Lehmann's bounds on two ¹Σ⁺ levels of BLiH⁷⁺ (line with spacings R and 2R, R = 0.8 bohr)

Two electrons move in the continuum around fixed nuclei: Li, B and H lie on a line in that order, with spacings R and 2R, where R = 0.8. In atomic units Ĥ = h₁ + h₂ + 1/r₁₂, with h = −∇²/2 − 3/r_Li − 5/r_B − 1/r_H. Energies omit the nuclear repulsion, 15/0.8 + 5/1.6 + 3/2.4 = 23.125. The point group is C∞v, of whose rotations about the z axis only multiples of 45° are used to sort the states. In the sector ¹Σ⁺ (totally symmetric), the levels are E₀ ≤ E₁ ≤ …, with each multiplet counted once. Enclose the lowest few together.

Energy bounds are rounded outwards (lower ones and ρ down, upper ones up), and certified gaps are rounded up. The height above E₀ and its percentage come from the printed bounds.

The states of h below −1.96 are counted by the eigenvalues above 1 of its Birman–Schwinger kernel. Expanding that in 1950 Sturmians, with a bound on the rest, shows that eigenvalue number 31 is at most 0.961, so there are only 30: 10×σ + 6×π + 3×δ + φ. Gaussian orbitals |i⟩ approximate those, and 3×σ + 2×π more allow for correlation. Bounds on their residuals prove h ≥ Σ eᵢ|i⟩⟨i| − 1.96(1 − P), where P projects on all 37. These are the main ones used below, with their radius about the centre of charge, their mean inverse distance from each kind of centre (which shows where they sit) and their e:

orbital | √⟨r²⟩ | ⟨1/r_Li⟩ | ⟨1/r_B⟩ | ⟨1/r_H⟩ | e
1σ | 0.360 | 1.36 | 4.90 | 0.61 | −16.988
2σ | 0.798 | 3.24 | 1.61 | 0.45 | −10.393
3σ | 1.14 | 0.75 | 1.38 | 0.86 | −6.089
4σ | 1.2 | 1.17 | 1.08 | 0.70 | −4.789
5σ | 1.6 | 1.08 | 0.86 | 0.51 | −4.338
6σ | 2.0 | 0.61 | 0.82 | 1.09 | −3.522

Without repulsion a configuration has its bare energy, the sum of its e. A state with an electron outside P is only known to lie above −16.988 − 1.96 = −18.948, a ceiling on every bound from these orbitals. Bazley's projection restores part of the repulsion: by Cauchy–Schwarz, 1/r₁₂ is at least the operator that is (Q r₁₂ Q)⁻¹ on a set Q of configurations and 0 elsewhere, so that replacement lowers every level.

Alone in Q, a configuration is lifted by 1/⟨r₁₂⟩, which is less than its true ⟨1/r₁₂⟩, while the others stay at their bare energies. The lowest few are:

sector | configuration | bare | ⟨r₁₂⟩ | bare + 1/⟨r₁₂⟩ | ⟨1/r₁₂⟩
¹Σ⁺ | (1σ)² | −16.988 − 16.988 = −33.976 | 0.4503 | −31.76 | 3.05
¹Σ⁺ | 1σ 2σ | −16.988 − 10.393 = −27.381 | 0.7997 | −26.13 | 1.67
¹Σ⁺ | 1σ 3σ | −16.988 − 6.089 = −23.077 | 1.068 | −22.14 | 1.31
¹Σ⁺ | 1σ 4σ | −16.988 − 4.789 = −21.777 | 1.188 | −20.94 | 1.07
¹Σ⁺ | 1σ 5σ | −16.988 − 4.338 = −21.326 | 1.596 | −20.70 | 0.868
¹Σ⁺ | (2σ)² | −10.393 − 10.393 = −20.786 | 0.6813 | −19.32 | 2.04
¹Σ⁺ | 1σ 6σ | −16.988 − 3.522 = −20.510 | 1.840 | −19.97 | 0.792

That projection supplies a ρ ≤ Eₙ. Take the lowest n Ritz functions ψ of K correlated Gaussians, with upper bounds λ and residuals r = (Ĥ − λ)ψ. If their matrix of (Ĥ − x)(Ĥ − ρ) has k negative eigenvalues, then at least k levels lie between x and ρ, so Eₙ₋ₖ > x. That is Lehmann's bound. Even with half its kinetic energy, h is certified to stay above −32. So with T the electrons' kinetic energy and any s > 0, Ĥ + c ≥ (T + s)/2 for c = 64 + s/2. Dividing the product by Ĥ + c gives a weighted bound, in which (ρ + c)μ takes the place of ‖r‖² when x is near λ, for a certified μ ≥ 2⟨r|(T + s)⁻¹|r⟩. For comparison, "one by one" estimates the gap from applying that to single functions from the top down, each taking as its ρ the better of the result for the level above and Bazley's bound on it.

¹Σ⁺ has 13·14/2 (σ⊗σ) + 8·9/2 (π⊗π) + 3·4/2 (δ⊗δ) + 1·2/2 (φ⊗φ) = 134 configurations. With Q made from the lowest orbitals:

orbitals | size of Q | E₀ ≥ | E₁ ≥ | E₂ ≥
1 | 1 | −31.756 | −27.381 | −23.077
2 | 3 | −31.692 | −26.056 | −23.077
4 | 4 | −31.682 | −26.055 | −23.077
5 | 7 | −31.635 | −26.051 | −22.099
7 | 16 | −31.620 | −25.997 | −22.095
12 | 25 | −31.604 | −25.994 | −22.044
18 | 47 | −31.594 | −25.991 | −22.039
30 | 83 | −31.581 | −25.976 | −22.025
33 | 101 | −31.559 | −25.956 | −22.021
37 | 134 | −31.350 | −25.846 | −21.930

Take n = 2, ρ = −21.93, s = 20 and c = 74. In brackets is each Ritz value's gap to its weighted lower bound, with both rounded outwards:

K | λ₀ | λ₁ | seconds
8 | −30.910 (1.952) | −25.496 (5.166) | 0.1
16 | −31.055 (0.457) | −25.682 (1.677) | 0.2
32 | −31.084 (0.069) | −25.732 (0.318) | 0.5
64 | −31.0885 (0.0079) | −25.742 (0.033) | 1.4
128 | −31.08908 (0.00072) | −25.7435 (0.0031) | 5.3
256 | −31.089127 (0.000067) | −25.74358 (0.00035) | 20

At K = 256, the certified gaps compare with the estimates from the matrix's diagonal alone:

level | ‖r‖²/(ρ − λ) | unweighted gap | μ(ρ + c)/(ρ − λ) | weighted gap | one by one
E₀ | 3.75/9.159127 ≈ 0.41 | 0.42 | 1.17×10⁻⁵·52.07/9.159127 ≈ 6.7×10⁻⁵ | 0.000067 | 0.00011
E₁ | 3.24/3.81358 ≈ 0.85 | 0.85 | 2.45×10⁻⁵·52.07/3.81358 ≈ 0.00033 | 0.00035 | 0.00033

level | leading configurations (uncertified) | best enclosure | height above E₀
E₀ | (1σ)² 98% | [−31.089194, −31.089127] | —
E₁ | 1σ 2σ 98% | [−25.74393, −25.74358] | [5.345197, 5.345614] (±0.0039%)